The best order of 6 unequal line charges in a linear harmonic trap

6 classical particles move on the x axis: 3 of kind A (charge q = 1, trap energy 0.5x²), 2 of kind B (charge q = 2, trap energy x²) and 1 of kind C (charge q = 3, trap energy 1.5x²). A pair at distance r adds −qq′ ln r. Find the order in the ground state, and enclose its energy E₀.

Bounds, including the cost of other orders, are rounded outwards (lower ones down, upper ones up), and the closest rival's energy down and its slack up. Percentages come from the printed bounds.

Clusters first. Write each trap energy as kx²/2. The k total 10, so Lagrange's identity bounds the trap energy below by Σ_pairs kk′r²/20, and each pair can be minimized alone.
pair | number | energy | best r | minimum
AA | 3 | (1/20)r² − ln r | 3.162 | −0.6513
AB | 6 | (1/10)r² − 2 ln r | 3.162 | −1.3026
AC | 3 | (3/20)r² − 3 ln r | 3.162 | −1.9539
BB | 1 | (1/5)r² − 4 ln r | 3.162 | −2.6052
BC | 2 | (3/10)r² − 6 ln r | 3.162 | −3.9078
So E₀ ≥ −26.06. The sum of a triple's three such pair energies has the minimum (certified as below) AAA −1.607 (×1), ABA −2.775 (×6), ACA −4.004 (×3), ABB −4.399 (×3), ACB −6.197 (×6), BCB −8.716 (×1). Each pair lies in 4 triples, and dividing the total by 4 gives E₀ ≥ −22.35. The 15 clusters of 4, divided by 6, give −19.69. The 6 clusters of 5, divided by 4, give −17.79.

In a fixed order each pair energy is convex in x′ − x, so it lies above its tangent at trial positions, a constant force qq′/r. The particles then decouple. With G the net force on one from the others, minimizing kx²/2 − Gx gives E ≥ E_trial − Σ (kx − G)²/(2k) for that whole order. Take AABCBA at −3.36, −2.42, −1.29, 0.34, 2.02, 3.31. For each later particle, a row gives the distance, the pair energy and the force on that particle.
A₁ | 0.94, 0.06188, 1.064 | 2.07, −1.4551, 0.966 | 3.7, −3.925, 0.811 | 5.38, −3.36538, 0.372 | 6.67, −1.89762, 0.15
A₂ | 1.13, −0.24444, 1.77 | 2.76, −3.04569, 1.087 | 4.44, −2.98131, 0.45 | 5.73, −1.74572, 0.175
B₃ | 1.63, −2.93148, 3.681 | 3.31, −4.78779, 1.208 | 4.6, −3.05211, 0.435
C₄ | 1.68, −3.11276, 3.571 | 2.97, −3.26569, 1.01
B₅ | 1.29, −0.50928, 1.55
particle | G | kx | slack
A₁ | −3.363 | −3.36 | 4.5×10⁻⁶
A₂ | −2.418 | −2.42 | 2.0×10⁻⁶
B₃ | −2.588 | −2.58 | 1.6×10⁻⁵
C₄ | 0.998 | 1.02 | 8.1×10⁻⁵
B₅ | 4.051 | 4.04 | 3.0×10⁻⁵
A₆ | 3.32 | 3.31 | 5.0×10⁻⁵
The rows' pair energies sum to −10.58122 − 8.01716 − 10.77138 − 6.37845 − 0.50928, and the trap adds 19.96895. The minimum for AABCBA is therefore in [−16.28873, −16.28853].

trial for AABCBA | lower | upper | gap/(Σ_pairs qq′)
equal spacing 1.3 from −3.45, matched to the equilibrium | −18.6 | −15.2 | 8.5%
equilibrium rounded to 0.1 | −16.310 | −16.279 | 0.078%
equilibrium rounded to 0.01 | −16.28873 | −16.28853 | 0.00050%
equilibrium rounded to 0.001 | −16.2886128 | −16.2886078 | 1.3×10⁻⁵%
Here Σ_pairs qq′ = 40. Measured from the final upper bound, the cluster bounds leave 24%, 15%, 8.5% and 3.8%.

The closest rival, AACBBA, taken at −3.34, −2.39, −0.99, 0.64, 2.04, 3.33, has the unbalanced forces −0.013, 0.013, 0.034, −0.037, 0.03, −0.017, so it can't go below its energy less its slack, −16.2721 − 0.0011 = −16.2732. Certifying all 30 orders (up to reflection) at their equilibria, in interval arithmetic, took 0.04 s. The table has the lowest 14 and the highest two.
rank | order | spacings | E, at least
1 | AABCBA | 0.94, 1.13, 1.63, 1.68, 1.29 | −16.2886092
2 | AACBBA | 0.96, 1.40, 1.62, 1.41, 1.28 | −16.2724
3 | ABACBA | 1.28, 1.10, 1.30, 1.68, 1.29 | −16.2481
4 | AABBCA | 0.94, 1.12, 1.36, 1.65, 1.58 | −16.1956
5 | AABCAB | 0.94, 1.13, 1.62, 1.34, 1.19 | −16.175
6 | AAACBB | 0.93, 0.82, 1.32, 1.64, 1.52 | −16.161
7 | ABBACA | 1.28, 1.39, 1.05, 1.32, 1.58 | −16.148
8 | AACBAB | 0.96, 1.40, 1.61, 1.08, 1.17 | −16.148
9 | ABABCA | 1.27, 1.08, 1.04, 1.64, 1.58 | −16.145
10 | ABACAB | 1.27, 1.09, 1.30, 1.34, 1.19 | −16.134
11 | AACABB | 0.95, 1.39, 1.29, 1.06, 1.50 | −16.127
12 | ABCAAB | 1.29, 1.68, 1.29, 0.79, 1.16 | −16.114
13 | AAABCB | 0.92, 0.81, 1.05, 1.62, 1.80 | −16.110
14 | AABACB | 0.94, 1.11, 1.05, 1.30, 1.80 | −16.106
29 | BAAABC | 1.14, 0.75, 0.73, 1.02, 1.70 | −15.683
30 | BBAAAC | 1.48, 1.02, 0.73, 0.74, 1.35 | −15.670
The first equilibrium's energy is at most −16.2886091. So −16.2886092 ≤ E₀ ≤ −16.2886091, and the ground state is AABCBA. Any inequivalent order costs at least 0.016 more, about 0.040% of Σ_pairs qq′.